Ground-state bootstrap of a chain of double wells

On the whole of ℝ⁴, with ħ = 1, H = 0.5p_x² + 0.5p_y² + p_z² + 0.5p_w² + V and
  V = −(x² + y² + z² + w²) + (x⁴ + y⁴ + z⁴ + w⁴) − (xy + zw) + 2(y − z)².
Bound the ground energy E₀ on both sides.

Bounds, including derived ones, are rounded outwards (lower ones down, upper ones up). Widths, growth factors and percentages come from the printed numbers.

Expanded, V = x⁴ + y⁴ + z⁴ + w⁴ − x² − xy + y² − 4yz + z² − zw − w². The ground state is invariant under (x, y, z, w) → (−x, −y, −z, −w). The partial derivatives of V are
  V_x = 4x³ − 2x − y
  V_y = 4y³ − x + 2y − 4z
  V_z = 4z³ − 4y + 2z − w
  V_w = 4w³ − z − 2w
Stationarity, ⟨[H, O]⟩ = 0, gives
  O = xp_x: ⟨p_x²⟩ = 4⟨x⁴⟩ − 2⟨x²⟩ − ⟨xy⟩
  O = yp_y: ⟨p_y²⟩ = 4⟨y⁴⟩ − ⟨xy⟩ + 2⟨y²⟩ − 4⟨yz⟩
  O = zp_z: ⟨p_z²⟩ = 2⟨z⁴⟩ − 2⟨yz⟩ + ⟨z²⟩ − 0.5⟨zw⟩
  O = wp_w: ⟨p_w²⟩ = 4⟨w⁴⟩ − ⟨zw⟩ − 2⟨w²⟩
  O = xp_y − yp_x: −4⟨x³y⟩ + 4⟨xy³⟩ − ⟨x²⟩ + 4⟨xy⟩ − 4⟨xz⟩ + ⟨y²⟩ = 0
  O = 2xp_z − zp_x: −4⟨x³z⟩ + 8⟨xz³⟩ − 8⟨xy⟩ + 6⟨xz⟩ − 2⟨xw⟩ + ⟨yz⟩ = 0
So E₀ = ⟨ε⟩, with ε = 3x⁴ + 3y⁴ + 3z⁴ + 3w⁴ − 2x² − 2xy + 2y² − 8yz + 2z² − 2zw − 2w².

Every state has ⟨O†O⟩ ≥ 0, and the ground state also has ⟨O†[H, O]⟩ ≥ 0, as O cannot lower its energy. For O = ∂_x + W, with a polynomial W, these are ⟨P⟩ ≥ 0 and ⟨N⟩ ≥ 0, where
  P = xV_x + W² − W_x, N = ½V_xx − 2WV_x + 0.5W_x² + 0.5W_y² + W_z² + 0.5W_w², and likewise in the other variables, with their own ⟨p²⟩ from above as the first term of P.

From below:
  O = ∂_x + x − 0.4y − 0.1z − 0.1w: P₁ = 4x⁴ − x² − 1.8xy − 0.2xz − 0.2xw + 0.16y² + 0.08yz + 0.08yw + 0.01z² + 0.02zw + 0.01w² − 1
  O = ∂_y − 0.4x + 1.8y − 0.9z − 0.2w: P₂ = 4y⁴ + 0.16x² − 2.44xy + 0.72xz + 0.16xw + 5.24y² − 7.24yz − 0.72yw + 0.81z² + 0.36zw + 0.04w² − 1.8
  O = ∂_z − 0.1x − 0.9y + 1.5z − 0.3w: P₃ = 2z⁴ + 0.01x² + 0.18xy − 0.3xz + 0.06xw + 0.81y² − 4.7yz + 0.54yw + 3.25z² − 1.4zw + 0.09w² − 1.5
  O = ∂_w − 0.1x − 0.2y − 0.3z + 0.9w: P₄ = 4w⁴ + 0.01x² + 0.04xy + 0.06xz − 0.18xw + 0.04y² + 0.12yz − 0.36yw + 0.09z² − 1.54zw − 1.19w² − 0.9
  ε − 0.5P₁ − 0.5P₂ − P₃ − 0.5P₄ = x⁴ + y⁴ + z⁴ + w⁴ − 1.595x² − 0.08xy + 0.01xz + 0.05xw − 1.53y² + 0.22yz − 0.04yw − 1.705z² − 0.02zw − 1.52w² + 3.35
This is 0.5 plus a sum of squares, whose exact Gram matrix has size 11.
Hence E₀ ≥ 0.5.

From above:
  O = ∂_x + 2.7x − 0.19y − 0.1z + 0.01w: N₅ = −21.6x⁴ + 1.52x³y + 0.8x³z − 0.08x³w + 16.8x² + 4.64xy − 0.4xz + 0.04xw − 0.38y² − 0.2yz + 0.02yw + 2.6731
  O = ∂_y − 0.19x + 3y − 0.27z − 0.1w: N₆ = 1.52xy³ − 24y⁴ + 2.16y³z + 0.8y³w − 0.38x² + 6.76xy − 2.06xz − 0.2xw − 6y² + 25.08yz + 0.4yw − 2.16z² − 0.8zw + 5.59595
  O = ∂_z − 0.1x − 0.27y + 2.3z − 0.14w: N₇ = 0.8xz³ + 2.16yz³ − 18.4z⁴ + 1.12z³w − 0.8xy + 0.4xz − 0.2xw − 2.16y² + 19.48yz − 1.66yw − 3.2z² + 5.16zw − 0.28w² + 6.34125
  O = ∂_w + 0.01x − 0.1y − 0.14z + 2.7w: N₈ = −0.08xw³ + 0.8yw³ + 1.12zw³ − 21.6w⁴ + 0.02xz + 0.04xw − 0.2yz − 0.4yw − 0.28z² + 4.84zw + 16.8w² + 2.66965
  −ε − 0.17N₅ − 0.16N₆ − 0.22N₇ − 0.16N₈ = 0.672x⁴ − 0.2584x³y − 0.136x³z + 0.0136x³w − 0.2432xy³ − 0.176xz³ + 0.0128xw³ + 0.84y⁴ − 0.3456y³z − 0.128y³w − 0.4752yz³ − 0.128yw³ + 1.048z⁴ − 0.2464z³w − 0.1792zw³ + 0.456w⁴ − 0.7952x² + 0.3056xy + 0.3064xz + 0.0628xw − 0.5002y² − 0.2324yz + 0.3618yw − 0.9056z² + 0.2184zw − 0.6264w² − 3.171998
This is −4.43 plus a sum of squares, whose exact Gram matrix has size 11.
Hence E₀ ≤ 4.43.

Give weight 1 to x, y, z and w and weight 2 to each momentum. Both conditions, for all O up to a total weight, and stationarity, for products of two such O, form a semidefinite program in the moments. Its least and greatest ⟨H⟩ bound E₀, and its duals are checked exactly. The width between the bounds is relative to the zero-point energy, E₀ − min V ≈ 4.91.

constraints | free moments | lower | upper | width | seconds
⟨V⟩ with position moments only | 45 | −2.2501 | none | — | 0.03
weight 2, without ⟨O†[H, O]⟩ ≥ 0 | 39 | 0.91 | none | — | 0.05
weight 2 (19 operators) | 39 | 0.91 | 4.08 | 0.65 | 0.08
weight 3 (55 operators) | 143 | 2.628 | 2.99 | 0.074 | 3

Trial states give E₀ ≤ 3.00 (Hartree product) and E₀ ≤ 2.660 (20 oscillator states a variable). The bootstrap's upper bound passes the first at weight 3.

With constraints left out at weight 3, each bound's distance from the opposite end of the best interval, [2.628, 2.660], grows by the factor in brackets:

restriction | lower | upper
momenta appear in no product | 2.611 (×1.5) | 3.73 (×3.0)
no O above weight 2 mixes variables | 2.601 (×1.8) | 3.06 (×1.2)
⟨O†O⟩ only without momenta | −0.21 (×90) | 3.79 (×3.2)
⟨O†[H, O]⟩ ≥ 0 only to weight 2, stationarity kept | 0.91 (×55) | 4.08 (×4.0)
no O of weight 3 acts on y | 2.35 (×9.7) | 3.17 (×1.5)

The same constraints bound other means. The further columns are uncertified.

mean of | certified at weight 3 | a loose optimum at weight 2, without ⟨O†[H, O]⟩ ≥ 0 | Hartree product state
x² | [0.35, 0.50] | 0.7881 | 0.38
y² | [0.29, 0.42] | 0.72 | 0.23
z² | [0.36, 0.47] | 0.79 | 0.31
w² | [0.35, 0.49] | 0.78 | 0.38
xy | [0.03, 0.21] | 0.43 | 0 within 10⁻⁴
zw | [0.03, 0.19] | 0.42 | 0 within 10⁻⁴
yw | [0.002, 0.18] | 0.38 | 0 within 10⁻⁴
x⁴ | [0.37, 0.53] | 0.6211 | 0.37
p_x² | [0.71, 0.94] | 0.48 | 0.71

The loose optimum has ⟨x⁴⟩/⟨x²⟩² = 1.00, as if |x| took a single value, while the true ratio is in [1.4, 4.4]. The variance of y is at least 0.29, so the dipole sum rule makes its polarizability at least 4 × 0.29² ≥ 0.336. A Gaussian with variances 0.34, 0.23, 0.3 and 0.34 gives E₀ ≤ 3.085, above the best upper bound by 8.7% of the zero-point energy.